Exactly solvable pieces for the spin-5/2 Heisenberg model on the hyperkagome lattice

Spins 5/2 sit on the infinite hyperkagome lattice (corner-sharing triangles in three dimensions). Its 3D cell has six sites (A1 to A6), and A4(0,1,0) is A4 shifted by (0,1,0) cells. Each cell's twelve bonds are equivalent, with J = 1: A1–A2, A1–A3, A1–A4, A1–A5, A2–A4(0,1,0), A2–A5, A2–A6(1,1,0), A3–A4, A3–A5(0,0,1), A3–A6, A4–A6(1,0,0), A5–A6(0,0,−1).
H = Σ J Sᵢ·Sⱼ counts each bond once, with ħ = 1. Bound the ground-state energy per site, e.

Decimal bounds are rounded outwards (lower ones down, upper ones up). Gaps and percentages come from the printed numbers.

Let c be the mean of ⟨S·S⟩ over the bonds. There are 2 bonds per site, so e = 2c. An operator inequality on a small piece, averaged over its symmetry copies, constrains c in any state. Minimizing e under such constraints gives a lower bound. A piece's sites are numbered as listed, and a sum of spins shares its letter with its quantum number.

Single bonds allow −35/4 ≤ c ≤ 25/4, so e ≥ −35/2, with the optimum c = −35/4.

Stars.
(a) On the four-arm star {A1, A2, A3, A4, A5}, K = S₂+S₃+S₄+S₅ and T = S₁+K give S₁·K = (1/2)T(T+1) − (1/2)K(K+1) − 35/8, with minimum −55/2 at (K, T) = (10, 15/2) (next −25 at (9, 13/2), then −45/2 at (8, 11/2)). Its four bonds give 4c ≥ −55/2, which the last optimum's −35 violates.
By (a), e = (1/2)(4c) ≥ −55/4, now at c = −55/8.

Simplices.
(b) On the triangle {A1, A2, A5}, T = S₁+S₂+S₃ gives S₁·S₂ + S₁·S₃ + S₂·S₃ = (1/2)T(T+1) − 105/8, with minimum −51/4 at T = 1/2 (next −45/4 at 3/2, then −35/4 at 5/2). Its three bonds give 3c ≥ −51/4, which the last optimum's −165/8 violates.
By (b), e = (2/3)(3c) ≥ −17/2, now at c = −17/4.

Pieces with weighted inner bonds.
(c) On the bow tie {A1, A2, A5, A3, A4}, K = S₂+S₃, L = S₄+S₅, M = K+L and T = S₁+M give 6S₁·M + 5S₄·S₅ + 5S₂·S₃ = 3T(T+1) − 3M(M+1) + (5/2)L(L+1) + (5/2)K(K+1) − 455/4, with minimum −265/2 at (K, L, M, T) = (2, 2, 4, 3/2), (2, 3, 5, 5/2) and (3, 3, 6, 7/2) (next −255/2), up to swapping like groups of sites. Its six bonds, counted with their weights, give 34c ≥ −265/2, which the last optimum's −289/2 violates.
By (c), e = (1/17)(34c) ≥ −265/34, now at c = −265/68.

Trial states give upper bounds.
Point the spins in a plane, with A1 at 0°, A2 at 120°, A3 at 120°, A4 at 240°, A5 at 240°, A6 at 0° in every cell. Then c = (25/4)cos 120°, so e ≤ −25/4 = −6.25.
Put A4 and A5 down and A1, A2, A3 and A6 up in every cell. Then 8 of 12 bonds are antiparallel, so c = −25/12 and e ≤ −25/6 < −4.1666.
On each antiparallel bond, with i up and j down, now apply exp(−2iθ SˣᵢSʸⱼ), and write s = sin θ, u = cos θ. These gates commute, and a partner of spin S shortens a site's mean spin by u^(2S). Summing 2S over a site's partners gives m = 10 (A1, A2, A3, A6) and 20 (A4, A5). With g = uᵐ⁻¹, a gated bond's ⟨S·S⟩ is multiplied by gᵢgⱼ + s(gᵢ + gⱼ), and any other's by u^(2S) for each partner that its ends don't share:
  c = (25/12)u¹⁰ − (25/6)u²⁸ − (25/6)su⁹ − (25/6)su¹⁹
At s = 0.08, c ≈ −2.4284 and e ≤ −4.8568.
Or isolate the two-arm stars {A3, A1, A6} and {A2, A5, A4(0,1,0)}, repeated in every cell. Rotation-averaged ground states make all other bonds vanish. On {A3, A1, A6}, K = S₂+S₃ and T = S₁+K give S₁·K = (1/2)T(T+1) − (1/2)K(K+1) − 35/8, with minimum −15 at (K, T) = (5, 5/2). So e ≤ (−2 × 15)/6 = −5.

Each row keeps the pieces above it, except in the last column. Gaps run from the exact fractions above to the −25/4 of the coplanar state, relative to its magnitude.
pieces added | inequalities kept for these pieces (the strongest for each left side) | e ≥ | gap | e ≥ from these and single bonds
single bonds | 2 | −17.5000 | 180% | −17.5000
stars | 1 | −13.7500 | 120% | −13.7500
simplices | 1 | −8.5000 | 36% | −8.5000
pieces with weighted inner bonds | 2 | −7.7942 | 25% | −7.7942
Of the inequalities kept in all rows together, one isn't printed above, as no bound in the table needs it.

So −7.7942 ≤ e ≤ −6.2500.